# A lower bound from sets of anticommuting Pauli strings: one B–C σ bond and one empty orbital of the molecule C₂H₇B (SMILES BCC) with the three bonds at B each 24° out of plane

The molecule C₂H₇B (SMILES BCC, with its heavy atoms numbered from the left), with the three bonds at B each 24° out of plane. Bond lengths in Å: B–C2 1.57. We keep 2 electrons in 3 atom-centred combinations of RHF/cc-pVDZ orbitals, and freeze the other 22. They are 1 = sp(B→C2), 2 = sp(C2→B), 3 = p(B). Only the Coulomb integrals (pp|qq) and the larger exchange integrals (pq|pq) are kept, and the mean field of the others is included in h.

H = Σ h_pq E_pq + ½ Σ (pq|rs) (E_pq E_rs − δ_qr E_ps), where E_pq = a†_p↑ a_q↑ + a†_p↓ a_q↓. It is defined by these rounded integrals, in units of 5 millihartree, with h_pq = h_qp and (pq|rs) = (qp|rs) = (rs|pq). Any others are zero.
h11 = −141, h22 = −189, h33 = −127, h12 = −81, h13 = −14, h23 = 12
(11|11) = 127, (11|22) = 93, (11|33) = 97, (22|22) = 163, (22|33) = 67, (33|33) = 101
(13|13) = 10

Proved bounds are rounded outwards, and the gaps between them come from the printed numbers. Means, estimates and other approximate numbers below are rounded one at a time, so a list of them can miss its exact total in the last digit, and one that shows as zero may just be small. The bounds and gains that are used to compare choices come from unrounded coefficients, so a proof with rounded ones can differ from them. Choices that are combined are tuned again together, so their gains do not simply add.

The aim is to bound the lowest energy E with one up and one down electron from below, mainly by using which terms of H anticommute.

## Pauli strings

Give each spin orbital a qubit, and write a string as its 3 up qubits, a dot and its 3 down qubits. The Jordan–Wigner mapping turns an occupation into (1 − Z)/2, and a hop a†_p a_q + a†_q a_p into (XZ…ZX + YZ…ZY)/2, running from p to q. With fixed numbers of up and down electrons, exchanging X and Y in a half that has an even number of each, as all of ours do, leaves a string's mean unchanged, and so does exchanging the two halves, in a ground state that is even or odd under reversing all spins. So we may add up the coefficients of such equivalent strings, and later use whichever of them is convenient. Then E is the mean, in that ground state, of
−107.25 − 107.5 ZII·III − 52.5 IZI·III − 82.5 IIZ·III + 46.5 ZZI·III + 43.5 ZIZ·III + 31.75 ZII·ZII + 46.5 ZII·IZI + 48.5 ZII·IIZ + 33.5 IZZ·III + 40.75 IZI·IZI + 33.5 IZI·IIZ + 25.25 IIZ·IIZ − 162 XXI·III − 28 XZX·III + 24 IXX·III + 10 XZX·XZX

Each string P has P² = 1, so 1 ± P = (1 ± P)²/2 is a square. Bounding every string by itself gives E ≥ −107.25 − 816.25 = −923.5.

## A trial state

H is small enough to diagonalize numerically, so we use the ground state and its energy to choose a short trial state, allowing up to nine configurations and 36 determinants in all. For an upper bound, mix these configurations, where |↑↓0⟩ means a†_1↑ a†_2↓ acting on the vacuum, and so on:
φ1 = |↑↓0⟩ − |↓↑0⟩
φ2 = |020⟩
φ3 = |200⟩
The determinant |↑↓0⟩ has the energy −141 − 189 + 93 = −237. By the Slater–Condon rules, the lower triangle of ⟨φi|H + 237|φj⟩ is
φ1: 0
φ2: −162, 22
φ3: −162, 0, 82
Take ψ = 10 φ1 + 10 φ2 + 7 φ3. Then ⟨ψ|H + 237|ψ⟩ = −48862 and ⟨ψ|ψ⟩ = 349, so E ≤ −237 − 48862/349 ≤ −377.00.

## Using the numbers of electrons

A term c P wastes |c| + c ⟨P⟩, which we work out, like the later slacks and sums of squares, from unrounded means. In ψ, the strings with only Z waste about 480.3, because they can't all take their best signs at once, and the others waste 66.2. But the numbers of electrons are fixed, so
M↑ = −1 + ZII·III + IZI·III + IIZ·III
is zero. So we can add ½ (M B + B M) for any B, which is the product M B without the pairs of strings that anticommute. Each string in B adds its coefficient to all its products with a single Z, so it can reduce several of them at once. We can also subtract a product (1 ± P)(1 ± P′) of commuting strings, which is a square, and wastes little if one factor nearly vanishes in ψ. We let B have a constant, each single Z and each hop with a nonzero (pq|rr), and allow every product in which P and P′ are single Z, or are ZZ that share a Z. We expect good multiples to cancel the strings whose signs are wrong for ψ, and to leave large ones with the right sign, as the next step will need those. To find the multiples, we don't use ψ, but look ahead, and tune them for a high bound together with sets of anticommuting strings of any size, with a small penalty on the products. We keep those multiples throughout, though others may suit single strings or pairs better. With multiples that were tuned numerically, together with anticommuting sets, adding
M↑ (28.25 − 31 ZII·III − 7.5 IZI·III − 12.5 IIZ·III − 31.75 III·ZII − 16.75 III·IZI − 16.75 III·IIZ)
and subtracting
8.5(1 − IIZ·III)(1 − III·IIZ)
leaves the constant −195 and these strings.

| string | coefficient | mean in ψ |
| --- | --- | --- |
| ZII·III | −16.5 | 0.15 |
| IIZ·III | −8 | 1.00 |
| ZZI·III | 8 | −1.00 |
| ZII·IZI | −2 | 0.15 |
| IZZ·III | 13.5 | −0.15 |
| IZI·IZI | 24 | −0.15 |
| XXI·III | −162 | 0.97 |
| XZX·III | −28 | 0.00 |
| IXX·III | 24 | 0.00 |
| XZX·XZX | 10 | 0.00 |

The product wastes about 0.0. Now the strings with only Z waste about 47.8 and the others 66.2, and bounding each by itself gives E ≥ −195 − 296 = −491.

## Pairs of anticommuting strings

Two strings anticommute when the number of places at which they have different letters, neither of them I, is odd. If all the strings in A = Σ c P anticommute with each other, their cross terms cancel and A² = Σ c². So for any r ≥ √(Σ c²), r + A ≥ (r + A)²/2r ≥ 0, and the whole set costs r in place of Σ |c|. We take r to be that root, rounded up. A small term x that joins a large term z then adds only about x²/2z. So we expect a string whose mean is small to do best with a partner that is large and already has the right sign. A large string can be divided among several sets, and it is best divided in proportion to the sizes of its partners.

Searching numerically through the 23 inequivalent pairs for the best bound, and then dropping any that add little, gives these.

| set | r | slack in ψ |
| --- | --- | --- |
| −16.5 ZII·III − 25.2 XXI·III | 30.13 | 3.17 |
| 13.5 IZZ·III − 20.6 XXI·III | 24.63 | 2.59 |
| 24 IZI·IZI − 36.7 XXI·III | 43.86 | 4.60 |
| −42.8 XXI·III − 28 XZX·III | 51.15 | 9.45 |
| −36.7 III·XXI + 24 III·IYY | 43.86 | 8.11 |
| −8 IIZ·III + 5 XZX·XZX | 9.44 | 1.44 |
| 8 ZZI·III + 5 XZX·XZX | 9.44 | 1.44 |

That leaves, outside any set,
−2 ZII·IZI
whose sizes add up to 2, with a slack of about 1.71 in ψ.
Hence E ≥ −195 − 30.13 − 24.63 − 43.86 − 51.15 − 43.86 − 9.44 − 9.44 − 2 = −409.51.

## Larger sets

The same square shows that the means of anticommuting strings obey the uncertainty relation Σ ⟨P⟩² ≤ 1. The bound above, with its best shares, would be reached if each string had the mean −c/r of its set, or ±1 outside any set. A larger set can help only if those means break the relation. Repeat the numerical search, with sets of any size. Its result includes five larger sets. The table has the three with the largest r, and for comparison four random sets, cut to their three largest strings. The last column is what each would add alone to the pairs' bound (computed, not proved).

| source | strings | means that reach the bound | their sum of squares | the same sum in ψ | gain |
| --- | --- | --- | --- | --- | --- |
| the search | IZI·IZI, XXI·III, IYY·III | −0.55, 0.84, −0.55 | 1.30 | 0.97 | 7.3 |
| the search | ZII·III, XXI·III, XZX·III | 0.55, 0.84, 0.55 | 1.30 | 0.97 | 6.3 |
| the search | IZZ·III, XXI·III, XZX·III | −0.55, 0.84, 0.55 | 1.30 | 0.97 | 5.5 |
| random | IIZ·III, IXX·III, XZX·XZX | 0.85, −0.55, −0.53 | 1.30 | 1.00 | 1.5 |
| random | ZZI·III, IXX·III, XZX·XZX | −0.85, −0.55, −0.53 | 1.30 | 1.00 | 1.5 |
| random | ZII·IZI, III·XXI, III·IYY | 1.00, 0.84, −0.55 | 2.00 | 0.97 | 2.0 |
| random | IZZ·III, XXI·III, XZX·XZX | −0.55, 0.84, −0.53 | 1.28 | 0.97 | 1.7 |

In full, that search gives these sets.

| set | r | slack in ψ |
| --- | --- | --- |
| −16.5 ZII·III − 46 XXI·III − 15.4 XZX·III | 51.24 | 4.02 |
| 13.5 IZZ·III − 37.6 XXI·III − 12.6 XZX·III | 41.89 | 3.29 |
| 24 IZI·IZI − 65.3 XXI·III + 21.3 IYY·III | 72.76 | 5.64 |
| −2 ZII·IZI − 13.1 XXI·III + 6.1 XZX·XZX | 14.59 | 1.54 |
| 8 ZZI·III + 2.7 IXX·III + 3.9 XZX·XZX | 9.31 | 1.31 |

That leaves, outside any set,
−8 IIZ·III
whose sizes add up to 8, with a slack of about 0.00 in ψ.
Hence E ≥ −195 − 51.24 − 41.89 − 72.76 − 14.59 − 9.31 − 8 = −392.79.

## Result

So −392.79 ≤ E ≤ −377.00 is proved for this Hamiltonian. The window is 15.79 wide (about 79 millihartree). Diagonalizing in floating point gives E ≈ −377.16, which isn't part of the proof.

# The same method for one N–H σ bond and two lone pairs of cis-diazene with its N3–H4 bond stretched to 2.05 Å

cis-diazene (H₂N₂, SMILES [H]/N=N\[H], with its heavy atoms numbered from the left), with its N3–H4 bond stretched from 1.04 to 2.05 Å. We keep 6 electrons in 4 atom-centred combinations of RHF/6-31G* orbitals, and freeze the other 10. They are 1 = p(N3→H4), 2 = s(H4), 3 = sp(N3), 4 = sp(N2). Only the Coulomb integrals (pp|qq) and the larger exchange integrals (pq|pq) are kept, and the mean field of the others is included in h. Off-diagonal elements of h that are smaller than 20 millihartree are dropped.

H = Σ h_pq E_pq + ½ Σ (pq|rs) (E_pq E_rs − δ_qr E_ps), where E_pq = a†_p↑ a_q↑ + a†_p↓ a_q↓. It is defined by these rounded integrals, in units of 10 millihartree, with h_pq = h_qp and (pq|rs) = (qp|rs) = (rs|pq). Any others are zero.
h11 = −271, h22 = −165, h33 = −301, h44 = −251, h12 = −9, h13 = −5, h14 = 16, h23 = −6, h24 = −3
(11|11) = 71, (11|22) = 28, (11|33) = 65, (11|44) = 34, (22|22) = 62, (22|33) = 26, (22|44) = 18, (33|33) = 79, (33|44) = 30, (44|44) = 80
(13|13) = 10

The aim is to bound the lowest energy E with three up and three down electrons from below, mainly by using which terms of H anticommute.

## Pauli strings

Give each spin orbital a qubit, and write a string as its 4 up qubits, a dot and its 4 down qubits. With fixed numbers of up and down electrons, exchanging X and Y in a half that has an even number of each, as all of ours do, leaves a string's mean unchanged, and so does exchanging the two halves, in a ground state that is even or odd under reversing all spins. So we may add up the coefficients of such equivalent strings, and later use whichever of them is convenient. Then E is the mean, in that ground state, of
−719 + 113.5 ZIII·IIII + 62 IZII·IIII + 145.5 IIZI·IIII + 129 IIIZ·IIII + 14 ZZII·IIII + 27.5 ZIZI·IIII + 17 ZIIZ·IIII + 17.75 ZIII·ZIII + 14 ZIII·IZII + 32.5 ZIII·IIZI + 17 ZIII·IIIZ + 13 IZZI·IIII + 9 IZIZ·IIII + 15.5 IZII·IZII + 13 IZII·IIZI + 9 IZII·IIIZ + 15 IIZZ·IIII + 19.75 IIZI·IIZI + 15 IIZI·IIIZ + 20 IIIZ·IIIZ − 18 XXII·IIII − 10 XZXI·IIII + 32 XZZX·IIII − 12 IXXI·IIII − 6 IXZX·IIII + 10 XZXI·XZXI

Bounding every string by itself gives E ≥ −719 − 807 = −1526.

## A trial state

H is small enough to diagonalize numerically, so we use the ground state and its energy to choose a short trial state, allowing up to nine configurations and 36 determinants in all. For an upper bound, mix these configurations, where |↑↓22⟩ means a†_1↑ a†_2↓ a†_3↑ a†_3↓ a†_4↑ a†_4↓ acting on the vacuum, and so on:
φ1 = |↑↓22⟩ − |↓↑22⟩
φ2 = |2↑2↓⟩ − |2↓2↑⟩
φ3 = |2022⟩
φ4 = |0222⟩
φ5 = |↑22↓⟩ − |↓22↑⟩
φ6 = |2220⟩
φ7 = |2↑↓2⟩ − |2↓↑2⟩
The determinant |↑↓22⟩ has the energy −271 − 165 − 2·301 − 2·251 + 79 + 80 + 28 + 2·65 + 2·34 + 2·26 + 2·18 + 4·30 − 10 = −957. By the Slater–Condon rules, the lower triangle of ⟨φi|H + 957|φj⟩ is
φ1: 0
φ2: −32, 82
φ3: −18, −6, 37
φ4: −18, 0, 0, 40
φ5: 6, 18, 0, 32, 108
φ6: 0, −6, 0, 0, 32, 151
φ7: 10, 0, −12, 0, 0, 0, 64
Take ψ = 20 φ1 + 7 φ2 + 8 φ3 + 9 φ4 − 4 φ5 + φ6 − φ7. Then ⟨ψ|H + 957|ψ⟩ = −15123 and ⟨ψ|ψ⟩ = 1078, so E ≤ −957 − 15123/1078 ≤ −971.02.

## Using the numbers of electrons

A term c P wastes |c| + c ⟨P⟩, which we work out, like the later slacks and sums of squares, from unrounded means. In ψ, the strings with only Z waste about 491.7, and the others waste 63.2. But the numbers of electrons are fixed, so
M↑ = 2 + ZIII·IIII + IZII·IIII + IIZI·IIII + IIIZ·IIII
is zero. So we can add ½ (M B + B M) for any B, which is the product M B without the pairs of strings that anticommute. With multiples that were tuned numerically, together with anticommuting sets, adding
M↑ (−48.5 − 12.75 ZIII·IIII − 1.25 IZII·IIII − 11.25 IIZI·IIII − 3.75 IIIZ·IIII − 17.25 IIII·ZIII − 9 IIII·IZII − 15.25 IIII·IIZI)
and subtracting
3.5(1 + ZIII·IIII)(1 + IIZI·IIII) + 0.5(1 + ZIII·IIII)(1 + IIIZ·IIII) + 0.5(1 + ZIII·IIII)(1 + IIII·ZIII) + 0.25(1 + IZII·IIII)(1 + IIZI·IIII) + (1 + IZII·IIII)(1 + IIIZ·IIII) + 8.5(1 − IZII·IIII)(1 + IIII·IIZI) + 5(1 + IIZI·IIII)(1 + IIII·IIZI) + 2.25(1 + IIZI·IIII)(1 + IIII·IIIZ) + 20(1 + IIIZ·IIII)(1 + IIII·IIIZ) + 0.25(1 − ZIII·IZII)(1 − ZIII·IIIZ) + 0.25(1 + IZZI·IIII)(1 − IZII·IIZI) + 2.5(1 + IZIZ·IIII)(1 − IZII·IIZI)
leaves the constant −889.5 and these strings.

| string | coefficient | mean in ψ |
| --- | --- | --- |
| IZII·IIII | 0.25 | −0.05 |
| IIZI·IIII | 19.5 | −1.00 |
| IIIZ·IIII | 29.25 | −0.88 |
| ZIII·IZII | −12 | 0.61 |
| IZIZ·IIII | 0.25 | −0.08 |
| IZII·IZII | 6.5 | −0.67 |
| IIZI·IIZI | −0.25 | 1.00 |
| XXII·IIII | −18 | 0.68 |
| XZXI·IIII | −10 | 0.04 |
| XZZX·IIII | 32 | −0.33 |
| IXXI·IIII | −12 | −0.01 |
| IXZX·IIII | −6 | 0.27 |
| XZXI·XZXI | 10 | 0.00 |

The products waste about 0.3. Now the strings with only Z waste about 10.9 and the others 63.2, and bounding each by itself gives E ≥ −889.5 − 156 = −1045.5.

## Pairs of anticommuting strings

Searching numerically through the 33 inequivalent pairs for the best bound, and then dropping any that add little, gives these.

| set | r | slack in ψ |
| --- | --- | --- |
| −12 ZIII·IZII − 11.7 XXII·IIII | 16.76 | 1.47 |
| 6.5 IZII·IZII − 6.3 XXII·IIII | 9.06 | 0.41 |
| 29.25 IIIZ·IIII + 26.6 XZZX·IIII | 39.54 | 4.99 |
| 6.1 IIZI·IIII − 4.5 IXXI·IIII | 7.59 | 1.57 |
| −10 XZXI·IIII − 7.5 IXXI·IIII | 12.5 | 12.24 |
| 5.4 XZZX·IIII − 6 IXZX·IIII | 8.08 | 4.68 |
| 13.4 IIZI·IIII + 10 XZXI·XZXI | 16.73 | 3.35 |

That leaves, outside any set,
0.25 IZII·IIII + 0.25 IZIZ·IIII − 0.25 IIZI·IIZI
whose sizes add up to 0.75, with a slack of about 0.47 in ψ.
Hence E ≥ −889.5 − 16.76 − 9.06 − 39.54 − 7.59 − 12.5 − 8.08 − 16.73 − 0.75 = −1000.51.

## Larger sets

Repeat the numerical search, with sets of any size. Its result includes four larger sets. The table has the three with the largest r, and for comparison four random sets, cut to their three largest strings. The last column is what each would add alone to the pairs' bound (computed, not proved).

| source | strings | means that reach the bound | their sum of squares | the same sum in ψ | gain |
| --- | --- | --- | --- | --- | --- |
| the search | IIIZ·IIII, XZZX·IIII, IXZX·IIII | −0.74, −0.67, 0.74 | 1.55 | 0.95 | 3.8 |
| the search | ZIII·IZII, XXII·IIII, XZZX·IIII, XZXI·XZXI | 0.72, 0.70, −0.67, −0.60 | 1.81 | 0.95 | 6.1 |
| the search | IIZI·IIII, XZXI·IIII, IXXI·IIII | −0.80, 0.80, 0.60 | 1.64 | 1.00 | 4.6 |
| random | ZIII·IZII, IIII·IXXI, XZXI·XZXI | 0.72, 0.60, −0.60 | 1.23 | 0.37 | 0.2 |
| random | IZIZ·IIII, XXII·IIII, XZZX·IIII | −1.00, 0.70, −0.67 | 1.94 | 0.58 | 0.2 |
| random | IZII·IZII, XXII·IIII, IYYI·IIII | −0.72, 0.70, 0.60 | 1.36 | 0.91 | 1.5 |
| random | XXII·IIII, IYYI·IIII, IYZY·IIII | 0.70, 0.60, 0.74 | 1.39 | 0.54 | 0.9 |

In full, that search gives these sets.

| set | r | slack in ψ |
| --- | --- | --- |
| 19.5 IIZI·IIII − 10 XZXI·IIII − 8.7 IXXI·IIII | 23.58 | 3.87 |
| 29.25 IIIZ·IIII + 18.9 XZZX·IIII − 4.8 IXZX·IIII | 35.16 | 1.91 |
| 6.5 IZII·IZII − 4.8 XXII·IIII − 3.3 IYYI·IIII − 1.2 IYZY·IIII | 8.82 | 0.92 |
| −12 ZIII·IZII − 13.2 XXII·IIII + 13.1 XZZX·IIII + 10 XZXI·XZXI | 24.29 | 3.60 |

That leaves, outside any set,
0.25 IZII·IIII + 0.25 IZIZ·IIII − 0.25 IIZI·IIZI
whose sizes add up to 0.75, with a slack of about 0.47 in ψ.
Hence E ≥ −889.5 − 23.58 − 35.16 − 8.82 − 24.29 − 0.75 = −982.1.

## Result

So −982.10 ≤ E ≤ −971.02 is proved for this Hamiltonian. The window is 11.08 wide (about 111 millihartree). Diagonalizing in floating point gives E ≈ −971.23, which isn't part of the proof.

# The same method for 5 electrons in 4 orbitals of the radical C#C[S]

The radical C₂HS (SMILES C#C[S], with its heavy atoms numbered from the left). It lies along z. Bond lengths in Å: C1–C2 1.22; C2–S 1.63. We keep 5 electrons in 4 atom-centred combinations of ROHF/def2-SVP orbitals of the doublet, and freeze the other 24. They are 1 = py(C1), 2 = py(C2), 3 = py(S), 4 = px(S). Only the Coulomb integrals (pp|qq) and the larger exchange integrals (pq|pq) are kept, and the mean field of the others is included in h.

H = Σ h_pq E_pq + ½ Σ (pq|rs) (E_pq E_rs − δ_qr E_ps), where E_pq = a†_p↑ a_q↑ + a†_p↓ a_q↓. It is defined by these rounded integrals, in units of 5 millihartree, with h_pq = h_qp and (pq|rs) = (qp|rs) = (rs|pq). Any others are zero.
h11 = −247, h22 = −329, h33 = −353, h44 = −356, h12 = −36, h13 = 6, h23 = −23
(11|11) = 124, (11|22) = 71, (11|33) = 35, (11|44) = 37, (22|22) = 127, (22|33) = 57, (22|44) = 58, (33|33) = 98, (33|44) = 84, (44|44) = 92
(34|34) = 5

The aim is to bound the lowest energy E with three up and two down electrons from below, mainly by using which terms of H anticommute.

## Pauli strings

Give each spin orbital a qubit, and write a string as its 4 up qubits, a dot and its 4 down qubits. With fixed numbers of up and down electrons, exchanging X and Y in a half that has an even number of each, as all of ours do, leaves a string's mean unchanged. So we may add up the coefficients of such equivalent strings, and later use whichever of them is convenient. Then E is the mean, in the ground state, of
−835.25 + 21 ZIII·IIII + 39.75 IZII·IIII + 65.25 IIZI·IIII + 66.75 IIIZ·IIII + 21 IIII·ZIII + 39.75 IIII·IZII + 65.25 IIII·IIZI + 66.75 IIII·IIIZ + 17.75 ZZII·IIII + 8.75 ZIZI·IIII + 9.25 ZIIZ·IIII + 31 ZIII·ZIII + 17.75 ZIII·IZII + 8.75 ZIII·IIZI + 9.25 ZIII·IIIZ + 14.25 IZZI·IIII + 14.5 IZIZ·IIII + 17.75 IZII·ZIII + 31.75 IZII·IZII + 14.25 IZII·IIZI + 14.5 IZII·IIIZ + 19.75 IIZZ·IIII + 8.75 IIZI·ZIII + 14.25 IIZI·IZII + 24.5 IIZI·IIZI + 21 IIZI·IIIZ + 9.25 IIIZ·ZIII + 14.5 IIIZ·IZII + 21 IIIZ·IIZI + 23 IIIZ·IIIZ + 17.75 IIII·ZZII + 8.75 IIII·ZIZI + 9.25 IIII·ZIIZ + 14.25 IIII·IZZI + 14.5 IIII·IZIZ + 19.75 IIII·IIZZ − 36 XXII·IIII + 6 XZXI·IIII − 23 IXXI·IIII − 36 IIII·XXII + 6 IIII·XZXI − 23 IIII·IXXI + 5 IIXX·IIXX

Bounding every string by itself gives E ≥ −835.25 − 970.25 = −1805.5.

## A trial state

H is small enough to diagonalize numerically, so we use the ground state and its energy to choose a short trial state, allowing up to nine configurations and 36 determinants in all. For an upper bound, mix these configurations, where |↑↓↑2⟩ means a†_1↑ a†_2↓ a†_3↑ a†_4↑ a†_4↓ acting on the vacuum, and so on:
φ1 = |↑↑↓2⟩ − 2|↑↓↑2⟩ + |↓↑↑2⟩
φ2 = |02↑2⟩
φ3 = |20↑2⟩
φ4 = |↑022⟩
φ5 = |0↑22⟩
φ6 = |↑202⟩
φ7 = |2↑02⟩
The determinant |↑↑↓2⟩ has the energy −247 − 329 − 353 − 2·356 + 92 + 71 + 35 + 2·37 + 57 + 2·58 + 2·84 − 5 = −1033. By the Slater–Condon rules, the lower triangle of ⟨φi|H + 1033|φj⟩ is
φ1: 0
φ2: 108, 38
φ3: 108, 0, 71
φ4: −69, 0, −6, 28
φ5: 0, 23, 0, −36, 32
φ6: −69, 6, 0, 0, 0, 83
φ7: 0, 0, −23, 0, 0, 36, 120
Take ψ = 15 φ1 − 20 φ2 − 12 φ3 + 16 φ4 + 11 φ5 + 9 φ6 − 3 φ7. Then ⟨ψ|H + 1033|ψ⟩ = −137411 and ⟨ψ|ψ⟩ = 2361, so E ≤ −1033 − 137411/2361 ≤ −1091.20.

## Using the numbers of electrons

A term c P wastes |c| + c ⟨P⟩, which we work out, like the later slacks and sums of squares, from unrounded means. In ψ, the strings with only Z waste about 656.2, because they can't all take their best signs at once, and the others waste 58.1. But the numbers of electrons are fixed, so
M↑ = 2 + ZIII·IIII + IZII·IIII + IIZI·IIII + IIIZ·IIII
M↓ = IIII·ZIII + IIII·IZII + IIII·IIZI + IIII·IIIZ
are zero. So we can add ½ (M B + B M) for any B, which is the product M B without the pairs of strings that anticommute. With multiples that were tuned numerically, together with anticommuting sets, adding
M↑ (−26.25 + ZIII·IIII − 4.5 IZII·IIII − 9.75 IIZI·IIII − 10 IIIZ·IIII − 8.5 IIII·ZIII − 14 IIII·IZII − 15 IIII·IIZI − 15.5 IIII·IIIZ) + M↓ (−11.5 − 0.25 IIZI·IIII − 0.5 IIIZ·IIII − 6.25 IIII·ZIII − 11.5 IIII·IZII − 2.5 IIII·IIZI − 3 IIII·IIIZ)
and subtracting
3.25(1 − ZIII·IIII)(1 − IIII·ZIII) + 9.25(1 + IIZI·IIII)(1 + IIII·IIZI) + 5.5(1 + IIZI·IIII)(1 + IIII·IIIZ) + 5.5(1 + IIIZ·IIII)(1 + IIII·IIZI) + 7.25(1 + IIIZ·IIII)(1 + IIII·IIIZ) + 8.75(1 + IIII·IIZI)(1 + IIII·IIIZ) + 9.25(1 + ZZII·IIII)(1 + ZIII·ZIII) + 3.75(1 + ZZII·IIII)(1 + ZIII·IZII) + 0.75(1 + ZZII·IIII)(1 − ZIII·IIZI) + 0.75(1 + ZZII·IIII)(1 − ZIII·IIIZ) + 0.25(1 + ZIIZ·IIII)(1 + ZIII·ZIII) + 5.5(1 − ZIII·IIZI)(1 − ZIII·IIIZ)
leaves the constant −994 and these strings.

| string | coefficient | mean in ψ |
| --- | --- | --- |
| IZII·IIII | 4.5 | 0.10 |
| IIZI·IIII | 4.75 | −0.73 |
| IIIZ·IIII | 7.75 | −1.00 |
| IIII·ZIII | −4.25 | 0.68 |
| IIII·IZII | 0.25 | −0.17 |
| IIII·IIZI | 0.25 | 0.49 |
| IIII·IIIZ | 2.75 | −1.00 |
| ZZII·IIII | −0.25 | −0.73 |
| ZIII·ZIII | 9.75 | −0.43 |
| IZII·IZII | 14 | −0.25 |
| IZII·IIIZ | −0.25 | −0.10 |
| IIZI·IIIZ | −0.25 | 0.73 |
| IIIZ·IIIZ | −0.25 | 1.00 |
| IIII·IZZI | 0.25 | −0.68 |
| XXII·IIII | −36 | 0.81 |
| XZXI·IIII | 6 | −0.33 |
| IXXI·IIII | −23 | 0.46 |
| IIII·XXII | −36 | 0.58 |
| IIII·XZXI | 6 | 0.34 |
| IIII·IXXI | −23 | 0.71 |
| IIXX·IIXX | 5 | 0.00 |

The products waste about 4.2. Now the strings with only Z waste about 25.0 and the others 58.1, and bounding each by itself gives E ≥ −994 − 184.5 = −1178.5.

## Pairs of anticommuting strings

Searching numerically through the 42 inequivalent pairs for the best bound, and then dropping any that add little, gives these.

| set | r | slack in ψ |
| --- | --- | --- |
| 9.75 ZIII·ZIII − 10.2 XXII·IIII | 14.12 | 1.68 |
| 4.5 IZII·IZII − 4.7 XXII·IIII | 6.51 | 1.56 |
| −6.3 XXII·IIII + 6 XZXI·IIII | 8.7 | 1.62 |
| 4.75 IIZI·IIII − 4.5 IXXI·IIII | 6.55 | 0.99 |
| 4.5 IZII·IIII − 4.3 IYYI·IIII | 6.23 | 4.70 |
| −14.8 XXII·IIII − 14.2 IYYI·IIII | 20.52 | 1.97 |
| 9.5 IZII·IZII − 9.9 IIII·XXII | 13.73 | 5.56 |
| −4.25 IIII·ZIII + 4.1 IIII·XZXI | 5.91 | 4.42 |
| −2 IIII·XXII + 1.9 IIII·XZXI | 2.76 | 2.24 |
| −24.1 IIII·XXII − 23 IIII·IYYI | 33.32 | 3.03 |
| 7.75 IIIZ·IIII + 5 IIXX·IIXX | 9.23 | 1.48 |

That leaves, outside any set,
0.25 IIII·IZII + 0.25 IIII·IIZI + 2.75 IIII·IIIZ − 0.25 ZZII·IIII − 0.25 IZII·IIIZ − 0.25 IIZI·IIIZ − 0.25 IIIZ·IIIZ + 0.25 IIII·IZZI
whose sizes add up to 4.5, with a slack of about 1.44 in ψ.
Hence E ≥ −994 − 14.12 − 6.51 − 8.7 − 6.55 − 6.23 − 20.52 − 13.73 − 5.91 − 2.76 − 33.32 − 9.23 − 4.5 = −1126.08.

## Larger sets

Repeat the numerical search, with sets of any size. Its result includes seven larger sets. The table has the three with the largest r, and for comparison four random sets, cut to their three largest strings. The last column is what each would add alone to the pairs' bound (computed, not proved).

| source | strings | means that reach the bound | their sum of squares | the same sum in ψ | gain |
| --- | --- | --- | --- | --- | --- |
| the search | IZII·IZII, IIII·XXII, IIII·IYYI | −0.69, 0.72, 0.69 | 1.48 | 0.90 | 6.7 |
| the search | IZII·IIII, XXII·IIII, IYYI·IIII | −0.72, 0.72, 0.69 | 1.52 | 0.88 | 2.8 |
| the search | IZII·IZII, XXII·IIII, IYYI·IIII | −0.69, 0.72, 0.69 | 1.48 | 0.93 | 5.5 |
| random | IIII·IZII, IIII·XXII, IIII·IYYI | −1.00, 0.72, 0.69 | 2.00 | 0.87 | 0.2 |
| random | ZZII·IIII, XZXI·IIII, IXXI·IIII | 1.00, −0.69, 0.69 | 1.96 | 0.86 | 0.2 |
| random | IZII·IIIZ, XXII·IIII, IYYI·IIII | 1.00, 0.72, 0.69 | 2.00 | 0.88 | 0.2 |
| random | IIZI·IIIZ, XZXI·IIII, IXXI·IIII | 1.00, −0.69, 0.69 | 1.96 | 0.86 | 0.2 |

In full, that search gives these sets.

| set | r | slack in ψ |
| --- | --- | --- |
| 6.55 ZIII·ZIII − 9.5 XXII·IIII + 3.8 XZXI·IIII | 12.15 | 0.39 |
| 4.5 IZII·IIII − 13.3 XXII·IIII − 9.6 IYYI·IIII | 17.01 | 2.25 |
| 4.5 IZII·IZII − 13.2 XXII·IIII − 9.5 IYYI·IIII | 16.88 | 0.65 |
| −4.25 IIII·ZIII − 5.7 IIII·XXII + 3.4 IIII·XZXI | 7.89 | 2.84 |
| 3.2 ZIII·ZIII − 4.3 IIII·XXII + 2.6 IIII·XZXI | 5.96 | 2.97 |
| 9.5 IZII·IZII − 26 IIII·XXII − 23 IIII·IYYI | 35.99 | 2.18 |
| 7.75 IIIZ·IIII + 2.7 IIXX·IIXX | 8.21 | 0.46 |
| 4.75 IIZI·IIII + 2.2 XZXI·IIII − 3.9 IXXI·IIII + 2.3 IIYY·IIXX | 6.93 | 0.92 |

That leaves, outside any set,
0.25 IIII·IZII + 0.25 IIII·IIZI + 2.75 IIII·IIIZ − 0.25 ZZII·IIII − 0.25 IZII·IIIZ − 0.25 IIZI·IIIZ − 0.25 IIIZ·IIIZ + 0.25 IIII·IZZI
whose sizes add up to 4.5, with a slack of about 1.44 in ψ.
Hence E ≥ −994 − 12.15 − 17.01 − 16.88 − 7.89 − 5.96 − 35.99 − 8.21 − 6.93 − 4.5 = −1109.52.

## Result

So −1109.52 ≤ E ≤ −1091.20 is proved for this Hamiltonian. The window is 18.32 wide (about 92 millihartree). Diagonalizing in floating point gives E ≈ −1092.52, which isn't part of the proof.